Three bosons in a triple well, in one dimension

Three bosons (ħ = m = 1) move in the continuum on the whole line, in the potential v(x) = −7 exp(−(x + 2.5)²) − 6 exp(−(x + 0.5)²) − 6 exp(−(x − 2.5)²). They have the softened dipolar repulsion w(r) = 2/(r² + 1)^(3/2). E is the lowest level, and E′ the second level.

Bounds, including those on v, orbital energies and Onsager's cost, are rounded outwards (lower ones down, upper ones up). Gaps and the percentage recovered come from the printed numbers.

Cutting the line at ±6 with Neumann conditions can only lower E, and v ≥ −0.001 outside. With one, two or three particles out there, their repulsion dropped and the rest bounded as below, the energy is at least −10.416 − 0.001 = −10.417, −5.705 − 2 × 0.001 = −5.707 or −3 × 0.001 = −0.003. So a lower bound for |x| < 6 holds on the whole line, up to −10.417.

Inside the cuts, orbitals 1 to 4 have energies of at least −5.705, −4.792, −4.466, −3.120. Dropping w gives E ≥ −3 × 5.705 = −17.115.

Onsager: w is positive definite, so the three particles with countercharges 1.2, 0.8 and 0.4 at −2.5, −0.5 and 2.5 have energy ≥ 0, self-terms included. In place of their repulsion, v gains 1.2w(|x + 2.5|) + 0.8w(|x + 0.5|) + 0.4w(|x − 2.5|), at a cost of ½(3 + 1.2² + 0.8² + 0.4²)w(0) + 0.96w(2) + 0.32w(3) + 0.48w(5) ≤ 5.440. The new levels inside the cuts give E ≥ −3 × 3.737 − 5.440 = −16.651, recovering 20% of w's effect (about 2.30).

A preliminary trial state gives E ≤ −14.8. Bazley's inequality w ≥ P[P(w + c)⁻¹P]⁻¹P − c holds for any projection P and shift c > 0. If P keeps the orbital products with energy under the cutoff −14.8 + 3c, all others stay at or above −14.8, and a finite matrix gives the bound. Projected singly, the pairs in the orbitals (1,1,1), even or odd under exchange, would trade means for harmonic means:
pair | number | ⟨w⟩ | 1/⟨1/(w + 0.05)⟩ − 0.05
(1,1) even | 3 | 1.274 | 0.814
First order is about −17.115 + 3 × 1.274 ≈ −13.293. The cutoff −14.65 keeps five states and gives −14.984. The best trial state's main configurations in the first eight orbitals have these uncertified weights.
orbitals | energy | in that matrix's lowest state | in the best trial state
(1,1,3) | −2 × 5.705 − 4.466 = −15.876 | 0.7617 | 0.7268
(1,2,3) | −5.705 − 4.792 − 4.466 = −14.963 | 0.2356 | 0.2223
(2,2,3) | −2 × 4.792 − 4.466 = −14.050 | left out | 0.0342
(1,3,4) | −5.705 − 4.466 − 3.120 = −13.291 | left out | 0.0088
(1,1,2) | −2 × 5.705 − 4.792 = −16.202 | 0.0021 | 0.0023
(2,3,4) | −4.792 − 4.466 − 3.120 = −12.378 | left out | 0.0020
(3,4,4) | −4.466 − 2 × 3.120 = −10.706 | left out | 0.0009
all others | – | 0.0006 | 0.0027

Rayleigh–Ritz with walls at ±6 gives upper bounds, and gaps are relative to w's effect, 2.30.
c | cutoff | Neumann states | lower | upper | gap | time
0.05 | −14.65 | 5 | −14.99 | −14.70 | 13% | 60 ms
0.7 | −12.7 | 16 | −14.841 | −14.793 | 2.1% | 70 ms
1.5 | −10.3 | 41 | −14.8150 | −14.8086 | 0.28% | 80 ms
3 | −5.8 | 157 | −14.8111 | −14.8100 | 0.048% | 0.12 s
7 | 6.2 | 993 | −14.810347 | −14.810311 | 0.0016% | 1.1 s
So −14.810347 ≤ E ≤ −14.810311. Removing particles in turn leaves two particles in [−10.41522, −10.41521], costing 4.395091 to 4.395137, then one particle in [−5.70440, −5.70439], costing 4.71081 to 4.71083.

The same method encloses the other states.
state | bound without w (inside the cuts) | main orbitals and weight | lower | upper | minus E
second level | −16.202 | (1,1,2), 49% | −14.34710 | −14.34698 | [0.463211, 0.463367]
third level | −15.876 | (1,2,3), 69% | −14.04385 | −14.04373 | [0.766461, 0.766617]

Other repulsions give:
w | E | E′ − E
0.2/(r² + 1)^(3/2) | [−16.74100, −16.74095] | [0.83062, 0.83071]
0.5/(r² + 1)^(3/2) | [−16.22702, −16.22686] | [0.66903, 0.66927]
1/(r² + 1)^(3/2) | [−15.50034, −15.50002] | [0.23169, 0.23219]
3/(r² + 1)^(3/2) | [−14.49121, −14.49114] | [0.99452, 0.99527]